A ring of 18 squares around 1/6 of a flux quantum

· · · A B ·
C D E F G ·
H ○ ○ I J ·
K ○ ○ L M N
O P Q R · ·

A flux f = 1/6 threads the hole ○, and the lettered unit squares are field-free, with Neumann walls. Bound the lowest eigenvalue λ₁ of the continuum magnetic Laplacian.

Bounds, including those on the difference between two levels, are rounded outwards (lower ones down, upper ones up). Gaps and that difference come from the printed bounds.

For an upper bound, let ψ have constant modulus, and let its phase change only across the strips from the hole to the outside: D, E, H, K, P and Q of length 1; IJ of length 2; LMN of length 3. They add like resistors, to Σ1/length = 41/6, so λ₁ ≤ (π/3)²/(18×41/6) ≤ 0.00892.

From below, split ψ into its means on the squares and a remainder, which costs at least π². That gives 1/λ₁ ≤ 1/a + 1/π², where a is the lowest level of the squares' graph Laplacian, with the phase π/3 on OP. Less 0.00531, that matrix has these Gaussian pivots:

square | neighbours | diagonal | pivot
A | B F | 1.99469 | 1.995
B | A G | 1.99469 | 1.493
C | D H | 1.99469 | 1.995
D | C E | 1.99469 | 1.493
E | D F | 1.99469 | 1.325
F | A E G I | 3.99469 | 2.570
G | B F J | 2.99469 | 1.631
H | C K | 1.99469 | 1.204
I | F J L | 2.99469 | 2.424
J | G I M | 2.99469 | 1.648
K | H O | 1.99469 | 1.148
L | I M R | 2.99469 | 2.393
M | J L N | 2.99469 | 1.634
N | M | 0.99469 | 0.383
O | K P | 1.99469 | 1.101
P | O Q | 1.99469 | 1.086
Q | P R | 1.99469 | 1.074
R | L Q | 1.99469 | 0.00013

All 18 are positive, so a > 0.00531 and λ₁ ≥ 0.00530. On Crouzeix–Raviart triangles of diameter h:

h | edges | Liu's bound | linear Ritz | gap/Ritz | time
1 | 123 | 0.00582 | 0.00698 | 17% | 20 ms
1/2 | 462 | 0.00611 | 0.00658 | 7.1% | 30 ms
1/4 | 1788 | 0.00623 | 0.00643 | 3.1% | 60 ms
1/8 | 7032 | 0.006290 | 0.006364 | 1.2% | 0.3 s

Given Liu's bound on a higher level, Lehmann–Goerisch with quartic elements encloses two.

f | graph bound | given | λ₁ | λ₂ | strips' bound
1/12 | 0.00133 | λ₃ ≥ 0.33 | 0.001597 to 0.001598 | 0.1817 to 0.1818 | π²/4428 ≤ 0.00223
1/6 | 0.00530 | λ₃ ≥ 0.355 | 0.006326 to 0.006327 | 0.1625 to 0.1626 | π²/1107 ≤ 0.00892
1/4 | 0.0116 | λ₃ ≥ 0.386 | 0.01394 to 0.01395 | 0.1395 to 0.1396 | π²/492 ≤ 0.0201
1/3 | 0.0199 | λ₃ ≥ 0.42 | 0.02381 to 0.02382 | 0.1173 to 0.1174 | 4π²/1107 ≤ 0.0357
5/12 | 0.0285 | λ₃ ≥ 0.454 | 0.03409 to 0.03410 | 0.09915 to 0.09916 | 25π²/4428 ≤ 0.0558
1/2 | 0.0329 | λ₃ ≥ 0.476 | 0.03935 to 0.03936 | 0.09120 to 0.09121 | π²/123 ≤ 0.0803

At f = 1/2 they avoid crossing by 0.0518 to 0.0519, and the lower quartic state has these probabilities, in percent and uncertified:

   ·    ·    ·  8.8  9.2    ·
 1.7  3.4  6.0  8.2  9.0    ·
 0.6    ○    ○  8.2  8.7    ·
<0.1    ○    ○  7.3  8.5  9.2
 0.4  1.5  3.6  5.7    ·    ·